Forces and potentials from energy bounds for ¹A₁, ³B₂ and ¹B₂ in He₂H³⁺ (equilateral triangle, R = 0.8 bohr)

Two electrons move in the continuum around fixed nuclei: He(1), He(2) and H form an equilateral triangle of side R, where R = 0.8. In atomic units Ĥ = h₁ + h₂ + 1/r₁₂, with h = −∇²/2 − 2/r_He(1) − 2/r_He(2) − 1/r_H. Energies omit the nuclear repulsion, 2·2/0.8 + 4/0.8 = 10. The point group is C2v, with He(1) at (0, 0.40, −0.14), He(2) at (0, −0.40, −0.14) and H at (0, 0, 0.55). In each of the sectors ¹A₁ (totally symmetric), ³B₂ (transforming like y) and ¹B₂, the levels are E₀ ≤ E₁ ≤ …, with each multiplet counted once. What does an enclosure of E₀ prove about the exact state?

Bounds are rounded outwards (lower ones and ρ down, upper ones up), and the factor 2λ + 2c − s is rounded up. Relative widths come from the printed numbers.

Certified lower bounds on the levels of h include −6.226 (1a₁), −3.514 (1b₂), −2.957 (2a₁), −2.148 (3a₁), −1.489 (2b₂) and −1.403 (3b₂). Their sums bound the levels of Ĥ, as the repulsion is positive. Bazley's projection, 1/r₁₂ ≥ (Q r₁₂ Q)⁻¹ with Q spanned by the pairs of 40 orbitals, restores part of it:

sector | some low configurations without repulsion | Bazley's E₀ ≥ | Bazley's E₁ ≥
¹A₁ | (1a₁)² −12.452, 1a₁ 2a₁ −9.183, 1a₁ 3a₁ −8.374 | −11.095 | −8.192
³B₂ | 1a₁ 1b₂ −9.740, 1a₁ 2b₂ −7.715, 1a₁ 3b₂ −7.629 | −8.864 | −7.250
¹B₂ | 1a₁ 1b₂ −9.740, 1a₁ 2b₂ −7.715, 1a₁ 3b₂ −7.629 | −8.511 | −7.210

A normalized ψ of K correlated Gaussians has λ = ⟨Ĥ⟩ and r = (Ĥ − λ)ψ. Even with half its kinetic energy, h is certified to stay above −8.6. So with T the electrons' kinetic energy and any s > 0, Ĥ + c ≥ (T + s)/2 for c = 17.2 + s/2. Given ρ ≤ E₁ and μ ≥ ⟨r|(Ĥ + c)⁻¹|r⟩, the weighted Temple inequality bounds λ − E₀ by ε = μ(ρ + c)/(ρ − λ). Where Bazley's bound on E₀ is closer, ε is the distance to that. The part χ of ψ orthogonal to the exact state lies above ρ and has ⟨χ|Ĥ − E₀|χ⟩ ≤ ε, so ‖χ‖² ≤ b = ε/(ρ − λ) and ⟨χ|T|χ⟩ ≤ τ = 2ε + (2λ + 2c − s)b. By hydrogen's inequality ⟨χ|1/r|χ⟩ ≤ ‖χ‖‖∇χ‖, its 1/r₁₂ is at most √(bτ), and its Σ1/r over both electrons twice that. For an operator A ≥ 0, √⟨A⟩ obeys the triangle inequality, so the exact mean lies between the two values (√⟨ψ|A|ψ⟩ ± √⟨χ|A|χ⟩)², once the larger is divided by 1 − b. Each step is rounded outwards, with μ covering the rounding of λ, and each ± has one more unit in its last digit for the rounding of the root before it.

¹A₁ has ρ = −8.192, s = 5 and c = 19.7. Some smaller bases give:

K | λ | μ | ε | b | τ | √(T in ψ) ± √τ | exact T
32 | −11.01928 | 0.000933 | 0.00380 | 0.00135 | 0.0243 | 2.303 ± 0.157 | [4.6, 6.1]
64 | −11.019612 | 9.19×10⁻⁵ | 0.000375 | 0.000133 | 0.00240 | 2.3027 ± 0.0491 | [5.07, 5.54]
128 | −11.0196426 | 9.19×10⁻⁶ | 0.0000375 | 1.33×10⁻⁵ | 0.000240 | 2.3027 ± 0.0156 | [5.23, 5.38]

At K = 256 (42 s), λ = −11.01964548 and μ = 1.27×10⁻⁶. Rounding up, ε = 0.00000517, b = 0.00000517/2.82764548 = 1.83×10⁻⁶, τ = 2·0.00000517 + 12.37·1.83×10⁻⁶ = 3.30×10⁻⁵ and √(bτ) = 7.78×10⁻⁶.

A | mean in ψ | its root ± √(bound in χ) | exact mean | relative width
T | 5.302540 | 2.30272 ± 0.00576 | [5.276, 5.330] | 1.0%
1/r₁₂ | 1.341002 | 1.15802 ± 0.00280 | [1.334, 1.348] | 1.0%
Σ1/r_He(1) | 3.696530 | 1.92264 ± 0.00396 | [3.681, 3.712] | 0.84%
Σ1/r_H | 2.877065 | 1.69619 ± 0.00396 | [2.863, 2.891] | 0.97%

³B₂ has ρ = −7.25, s = 5 and c = 19.7. Some smaller bases give:

K | λ | μ | ε | b | τ | √(T in ψ) ± √τ | exact T
32 | −8.8472 | 0.00133 | 0.0104 | 0.00652 | 0.130 | 2.467 ± 0.362 | [4.4, 8.1]
64 | −8.84770 | 0.000148 | 0.00116 | 0.000727 | 0.0145 | 2.467 ± 0.122 | [5.4, 6.8]
128 | −8.847756 | 2.04×10⁻⁵ | 0.000159 | 9.96×10⁻⁵ | 0.00199 | 2.4672 ± 0.0448 | [5.86, 6.32]

At K = 256 (33 s), λ = −8.8477632 and μ = 3.84×10⁻⁶. Rounding up, ε = 0.0000300, b = 0.0000300/1.5977632 = 1.88×10⁻⁵, τ = 2·0.0000300 + 16.71·1.88×10⁻⁵ = 0.000375 and √(bτ) = 8.40×10⁻⁵.

A | mean in ψ | its root ± √(bound in χ) | exact mean | relative width
T | 6.08709 | 2.4672 ± 0.0195 | [5.99, 6.19] | 3.3%
1/r₁₂ | 0.860255 | 0.92750 ± 0.00918 | [0.843, 0.878] | 4.1%
Σ1/r_He(1) | 3.34260 | 1.8283 ± 0.0131 | [3.294, 3.391] | 2.9%
Σ1/r_H | 2.42472 | 1.5572 ± 0.0131 | [2.384, 2.466] | 3.4%

¹B₂ has ρ = −7.21, s = 5 and c = 19.7. Some smaller bases give:

K | λ | μ | ε | b | τ | √(T in ψ) ± √τ | exact T
32 | −8.4309 | 0.00228 | 0.0234 | 0.0192 | 0.384 | 2.326 ± 0.621 | [2.9, 8.9]
64 | −8.43183 | 0.000255 | 0.00261 | 0.00214 | 0.0428 | 2.326 ± 0.208 | [4.4, 6.5]
128 | −8.431921 | 3.95×10⁻⁵ | 0.000404 | 0.000331 | 0.00662 | 2.3263 ± 0.0815 | [5.03, 5.80]

At K = 256 (34 s), λ = −8.4319338 and μ = 6.65×10⁻⁶. Rounding up, ε = 0.0000680, b = 0.0000680/1.2219338 = 5.57×10⁻⁵, τ = 2·0.0000680 + 17.54·5.57×10⁻⁵ = 0.00112 and √(bτ) = 0.000250.

A | mean in ψ | its root ± √(bound in χ) | exact mean | relative width
T | 5.41147 | 2.3263 ± 0.0336 | [5.25, 5.57] | 5.9%
1/r₁₂ | 1.15224 | 1.0734 ± 0.0160 | [1.118, 1.187] | 6.0%
Σ1/r_He(1) | 3.15034 | 1.7749 ± 0.0225 | [3.07, 3.24] | 5.4%
Σ1/r_H | 2.39430 | 1.5474 ± 0.0225 | [2.32, 2.47] | 6.3%

The total energy E is E₀ ∈ [λ − ε, λ] plus the centres' own 10. The virial theorem gives the force on a uniform stretch, −R dE/dR = E + ⟨T⟩:

state | E | E + ⟨T⟩ | dE/dR | the frame tends to
¹A₁ | [−1.0197, −1.0196] | [4.2563, 4.3104] | [−5.388, −5.320] | expand
³B₂ | [1.1522, 1.1523] | [7.1422, 7.3423] | [−9.18, −8.92] | expand
¹B₂ | [1.5679, 1.5681] | [6.8179, 7.1381] | [−8.93, −8.52] | expand

The exact means are ordered (with overlapping ones in braces) as follows.
T: {¹B₂, ¹A₁} < ³B₂
1/r₁₂: ³B₂ < ¹B₂ < ¹A₁
Σ1/r_He(1): ¹B₂ < ³B₂ < ¹A₁
Σ1/r_H: {¹B₂, ³B₂} < ¹A₁